Beyond T2 with three-electron density matrices: H₃S⁺, (8e, 7o)

The model geometry is C3v, with these bond lengths in Å: each S–H 1.36. Angle: H1–S–H2 95°. H is the Coulomb Hamiltonian of 8 electrons in the 7 natural orbitals of a ¹A′ CASSCF/def2-SVP solution, with 5 inner orbitals (4 a′, 1 a″) kept full. This finite model is defined by its integrals in double precision, and its lower bounds say nothing about the continuum.

Orbitals (Cs labels; main atomic weights):
1 (a′): on S; S 3s 80%, H 1s 14%
2 (a′): σ(S–H); S 3p 76%, H 1s 23%
3 (a′): σ(S–H1); S 3p 55%, H1 1s 28%
4 (a″): σ(S–H2, S–H3); S 3p 55%, H2/H3 1s 42%
5 (a′): σ*(S–H1); S 3p 43%, H1 1s 35%
6 (a″): σ*(S–H2, S–H3); H2/H3 1s 53%, S 3p 43%
7 (a′): σ*(S–H); H 1s 54%, S 3s 19%

The determinant Φ with occupations |2222000⟩ lies at −398.8463 hartree. E is H's lowest singlet eigenvalue, in millihartree (mEh) from there, and −E will be called the correlation energy. How much of the gap that the two-electron conditions leave do the four three-electron conditions close, and which of them matter?

Energy bounds are rounded outwards (lower ones down, upper ones up). The gaps and percentages that follow come from the printed numbers.

⟨H⟩ is linear in the one- and two-electron density matrices (the moments), so its minimum under conditions that every state obeys is a lower bound, here certified in interval arithmetic. The minimizing moments are called the optimum. With annihilators a, occupations n = a†a and their total N, ⟨B†B⟩ ≥ 0 for any linear combination B of monomials aa (D), a†a† (Q) or a†a (G). For aaa (T1) or a†aa (T2), the three-electron terms cancel in ⟨B†B + BB†⟩ ≥ 0. The moments are spin-invariant, and obey the sum rules ⟨X(N − 8)⟩ = ⟨XS_z⟩ = 0 for X = 1 or a†a.

Full CI (260 ¹A′ functions) gives a state Ψ with the leading weights |2222000⟩ 0.960, |2202200⟩ 0.0059, |2220020⟩ 0.0059, |2112101⟩ 0.0035, |2121011⟩ 0.0035, |2211110⟩ 0.0031. Ψ proves E ≤ −55.7833 and is numerically exact, so a lower bound's gap to that is its own slack. With two-electron moments alone:
conditions | E ≥ | gap | gap over −E | seconds
DQG | −63.14 | 7.3567 | 13% | 0.2
DQG+T1 | −58.04 | 2.2567 | 4.0% | 0.4
DQG+T1+T2 | −55.8427 | 0.0594 | 0.11% | 2.7

T1 and T2 each ask only that a sum of two squares be positive. With three-electron moments as further unknowns, each square can be held positive alone: ⟨B†B⟩ ≥ 0 for B of type aaa (D3) and a†a†a† (Q3), which add up to T1, and a†aa (E3) and a†a†a (F3), which add up to T2. The sum rules, now also with X = a†a†aa, tie the 56 electron triples to the 28 pairs. The unknowns grow from 365 to 3,903, and the new conditions are matrices of these sizes, by spatial symmetry.
operators | a′ | a″
D3, Q3, spin 1/2 | 60 | 52
D3, Q3, spin 3/2 | 15 | 20
E3, F3, spin 1/2 | 185 | 158
E3, F3, spin 3/2 | 75 | 72

Each line below adds some of them to DQG+T1+T2. An eigenvalue is the least value of a condition's mean square over B with coefficients of norm 1, and the last column has those below −10⁻⁵ of the conditions left out, at the optimum found. That optimum is uncertified. Its three-electron moments do not enter ⟨H⟩ and need not be unique, so one violated inequality can sometimes be mended at no cost, even where the whole condition cannot.
added | E ≥ | gap over −E | share of the DQG+T1+T2 gap closed | seconds | eigenvalues
D3 and Q3 | −55.8411 | 0.10% | 2.7% | 70 | E3 −0.00046, F3 −0.00042
E3 | −55.8245 | 0.074% | 31% | 67 | Q3 −0.00053, F3 −0.00076
F3 | −55.8050 | 0.039% | 63% | 60 | D3 −0.00004, E3 −0.00012
E3 and F3 | −55.7881 | 0.0086% | 92% | 67 | –
all four | −55.7877 | 0.0079% | 93% | 66 | –

With D3 and Q3, the optimum violates E3, for example on orbitals 1 [on S], 2 [σ(S–H)] and 7 [σ*(S–H)]. Take B₁ = a†₇↓a₂↑a₁↑, B₂ = a†₂↓a₇↑a₁↑ and B₃ = a†₁↓a₇↑a₁↑.
rounded mean of | Ψ | optimum
B₁†B₁ = n₁↑n₂↑(1−n₇↓) = n₁↑n₂↑ − n₁↑n₂↑n₇↓ | 0.981235 | 0.981199
B₂†B₂ = n₁↑(1−n₂↓)n₇↑ | 0.003146 | 0.003147
B₃†B₃ = n₁↑(1−n₁↓)n₇↑ | 0.000632 | 0.000615
B₁†B₂ = −n₁↑a†₂↑a†₂↓a₇↓a₇↑ | 0.036336 | 0.036572
B₁†B₃ = n₁↑a†₁↓a†₂↑a₇↓a₇↑ | 0.019479 | 0.019600
B₂†B₃ = −n₁↑n₇↑a†₁↓a₂↓ | 0.001360 | 0.001377
For B = B₁ + 41B₂ − 115B₃, the last column gives ⟨B†B⟩ = 0.981199 + 1681×0.003147 + 13225×0.000615 + 82×0.036572 − 230×0.019600 − 9430×0.001377 = −0.089525, against 0.302443 in Ψ. T2 lets this pass, because the optimum's ⟨BB†⟩ is about 6.3, which makes up for it. Imposing this 3×3 block alone gains next to nothing.

With E3, the optimum violates F3, for example on orbitals 1 [on S], 2 [σ(S–H)], 3 [σ(S–H1)] and 4 [σ(S–H2, S–H3)]. Take B₁ = a†₂↑a†₃↑a₄↓ and B₂ = a†₁↑a†₄↑a₃↓.
rounded mean of | Ψ | optimum
B₁†B₁ = (1−n₂↑)(1−n₃↑)n₄↓ = n₄↓ − n₂↑n₄↓ − n₃↑n₄↓ + n₂↑n₃↑n₄↓ | 0.00008 | 0.00010
B₂†B₂ = (1−n₁↑)n₃↓(1−n₄↑) | 0.00003 | 0.00007
B₁†B₂ = a†₄↓a₃↑a₂↑a†₁↑a†₄↑a₃↓ = a†₁↑a†₄↑a†₄↓a₃↓a₃↑a₂↑ | 0.00001 | −0.00024
In the last column the cross term's size exceeds the Cauchy–Schwarz limit √(0.00010×0.00007) = 0.00008. For B = B₁ + B₂, ⟨B†B⟩ = 0.00010 + 0.00007 − 2×0.00024 = −0.00031, against 0.00013 in Ψ. T2 lets this pass, because the optimum's ⟨BB†⟩ is about 0.020, which makes up for it. Imposing this 2×2 block alone gains next to nothing.

The optima can be compared with Ψ. In this selection, n with no arrow counts both spins, and S is an orbital's spin.
rounded mean of | Ψ | all four | DQG+T1+T2 | DQG
n₁ | 1.994 | 1.994 | 1.994 | 1.989
n₂ | 1.980 | 1.980 | 1.979 | 1.978
n₃, n₄ | 1.972 | 1.972 | 1.972 | 1.969
n₅, n₆ | 0.031 | 0.031 | 0.031 | 0.036
n₇ | 0.020 | 0.020 | 0.020 | 0.022
a†₅↑a†₅↓a₃↓a₃↑ | −0.077 | −0.077 | −0.077 | −0.085
a†₇↑a†₇↓a₂↓a₂↑ | −0.036 | −0.036 | −0.037 | −0.053
a†₅↑a†₅↓a₂↓a₂↑ | −0.035 | −0.035 | −0.035 | −0.027
S₅·S₇ | −0.004 | −0.004 | −0.004 | −0.003
S₂·S₃ | −0.004 | −0.004 | −0.004 | −0.003

So −55.7877 ≤ E ≤ −55.7833. The three-electron conditions divide the gap by about 0.0594/0.0044 = 14, for 24 times the run time.